A moment bootstrap for the spinless model with two repulsions on the honeycomb lattice at n = 3/8

Spinless fermions move on an infinite two-dimensional lattice with sites A and B in each cell. Each cell's bonds, with the far end's cell offset in brackets, are of two types:
  α: A–B, B–A(1,0), B–A(0,1), with t = 1, V = 6
  β (farther pairs): A–A(1,0), B–B(1,0), A–A(0,1), B–B(0,1), A–A(1,−1), B–B(1,−1), with t = 0, V = 3
Each site has nine bonds.

  H = Σ_bonds [−t T_ij + V n_i n_j],

with T_ij = c†_i c_j + h.c. and n_i = c†_i c_i. There are n = 3/8 fermions per site, or 3/4 per cell, and e is the ground-state energy per site. Which families of operators raise the lower bound on e most?

Bounds on e are rounded outwards (lower ones down, upper ones up), and a tiny safety margin can shift even round values. Gaps and percentages come from the rounded bounds.

For any operators O_a, the matrix ⟨O_a† O_b⟩ is positive semidefinite. The expectation values (moments) of a ground state averaged over the symmetries of H obey this. So the least energy of all symmetric moments that do, and that have the given density, is a lower bound, which a sum of squares certifies. Sites are named by position, so B10 is site B of cell (1,0). The equation of motion
  [c(A11), H] = −[c(B01) + c(B10) + c(B11)] + 3 [n(A01) + n(A02) + n(A10) + n(A12) + n(A20) + n(A21)] c(A11) + 6 [n(B01) + n(B10) + n(B11)] c(A11)
suggests which O to try.

Positive density matrices on single bonds, kept throughout, give e ≥ −1.1251. At that optimum the amplitudes g = ⟨c†_i c_j⟩ around a site have Σg² = 3 × 0.375² + 6 × 0.000² ≈ 0.422, above Pauli's limit ⟨n⟩(1 − ⟨n⟩) = 0.375 × 0.625 ≈ 0.234. Operators are taken from windows: those of radius 0 to 3, counted in bonds, around the site A00 hold 1, 10, 31 and 64 sites. Taking as O every c_i and c†_i in the largest window gives −0.7041. With windows of radius 0, 1, 2 and 3 this bound is −1.1251, −0.7719, −0.7123 and −0.7041.

Upper bounds come from trial states. Uncorrelated sites, filled at random, have energy 2.53125. A Hartree–Fock state in a tripled cell (densities that differ by up to 0.74 on equivalent sites) gives e ≤ 1.1796. Separate strips holding 22/27 of the bonds, in matrix-product states of bond dimension 120, give e ≤ 1.1421. A gap is the distance from a lower bound to 1.1421, relative to the energy 2.53125 − 1.1421 ≈ 1.3892 gained over the uncorrelated sites.

Each round now tries every remaining family and keeps the best. One-site operators fill the window of radius 2, and the others that of radius 1, which has 24 bonds. Here a pair i, j is a bond; l is two bonds from i; ñ_i = n_i − ½. Adjoints are included. The 6-site ρ is the density matrix of the sites B00 A01 B01 A10 B10 A11. A ground state also has ⟨[H, O]⟩ = 0, which is tried for number-conserving O of low degree whose equation needs no new moments. Each entry is the rise of the rounded lower bound, in percent of the distance 1.8462 from −0.7041 to the upper bound, and 0 stands for anything under 0.05.
family | new moments at first | round 1 | round 2 | round 3 | round 4 | round 5 | round 6
{n_i, c†_i c_j} | 108 | 81.2 | kept | kept | kept | kept | kept
c_i c_j | 33 | 18.6 | 0.4 | 0 | 0.1 | 0 | 0
ñ_i c_j | 231 | 80.1 | 1.2 | kept | kept | kept | kept
ñ_i ñ_j | 28 | 40.6 | 0.4 | 0.1 | 0.1 | 1.1 | kept
c†_i c_l | 63 | 0 | 0.5 | 0.3 | 0.2 | 0.2 | 0.2
ñ_i c_l | 324 | 28.9 | 0.1 | 0.5 | kept | kept | kept
6-site ρ | 61 | 59.6 | 0.9 | 0.3 | 0.7 | kept | kept
⟨[H, O]⟩ = 0 | 0 | no equations | no equations | 0 | 0 | 0 | 0
Once 6-site ρ is in, the gain from ñ_i ñ_j grows from 0.1% to 1.1%. Once {n_i, c†_i c_j} is in, the gain from c†_i c_l grows from 0% to 0.5%. Most of what ñ_i c_j offered in round 1 is also supplied by {n_i, c†_i c_j}. Most of what 6-site ρ offered in round 1 is also supplied by {n_i, c†_i c_j}.

In the ladder each row adds to those above it. The last columns are some uncertified means at one optimum. Sums and limits use their unrounded values.
added | moments | largest matrix | seconds for this solve alone | lower bound | gap | T_ij on α | n_i n_j on α | n_i n_j on β | Σg² | Pauli's limit
bonds only | 5 | 2 | <0.1 | −1.1251 | 163% | 0.750 | 0.000 | 0.000 | 0.422 | 0.234
c_i | 39 | 64 | 0.1 | −0.7041 | 133% | 0.469 | 0.000 | 0.000 | 0.182 | 0.234
{n_i, c†_i c_j} | 147 | 80 | 0.2 | 0.7949 | 25% | 0.380 | 0.060 | 0.091 | 0.117 | 0.234
ñ_i c_j | 359 | 112 | 0.6 | 0.8165 | 23% | 0.362 | 0.055 | 0.096 | 0.103 | 0.234
ñ_i c_l | 648 | 154 | 2 | 0.8263 | 23% | 0.346 | 0.056 | 0.093 | 0.093 | 0.234
6-site ρ | 681 | 154 | 2 | 0.8396 | 22% | 0.360 | 0.057 | 0.096 | 0.102 | 0.234
ñ_i ñ_j | 726 | 154 | 2 | 0.8600 | 20% | 0.377 | 0.058 | 0.100 | 0.114 | 0.234
c†_i c_l | 784 | 154 | 4 | 0.8641 | 20% | 0.372 | 0.058 | 0.100 | 0.111 | 0.234
all the others at once | 784 | 154 | 3 | 0.8642 | 20% | 0.372 | 0.058 | 0.100 | 0.111 | 0.234

From the bound 0.8641 after round 6, leaving out {n_i, c†_i c_j} costs 0.0341; 6-site ρ costs 0.0308; ñ_i ñ_j costs 0.0217; ñ_i c_j costs 0.0164; c_i costs 0.0151; ñ_i c_l costs 0.0099; c†_i c_l costs 0.0041.

The gap 0.2779 of the best bound splits among the terms of H by the difference of their uncertified means:
term | coefficient per site | mean in the bound | in the best trial state | part of the gap
T_ij on α bonds | −1.5 | 0.37217 | 0.35548 | 0.025
n_i n_j on α bonds | 9 | 0.05801 | 0.06163 | 0.033
n_i n_j on β bonds | 9 | 0.10005 | 0.12451 | 0.220

Result: 0.8642 ≤ e ≤ 1.1421, a gap of 20%. The best mean-field energy found, 1.1796, is too high by 0.0375 to 0.3154.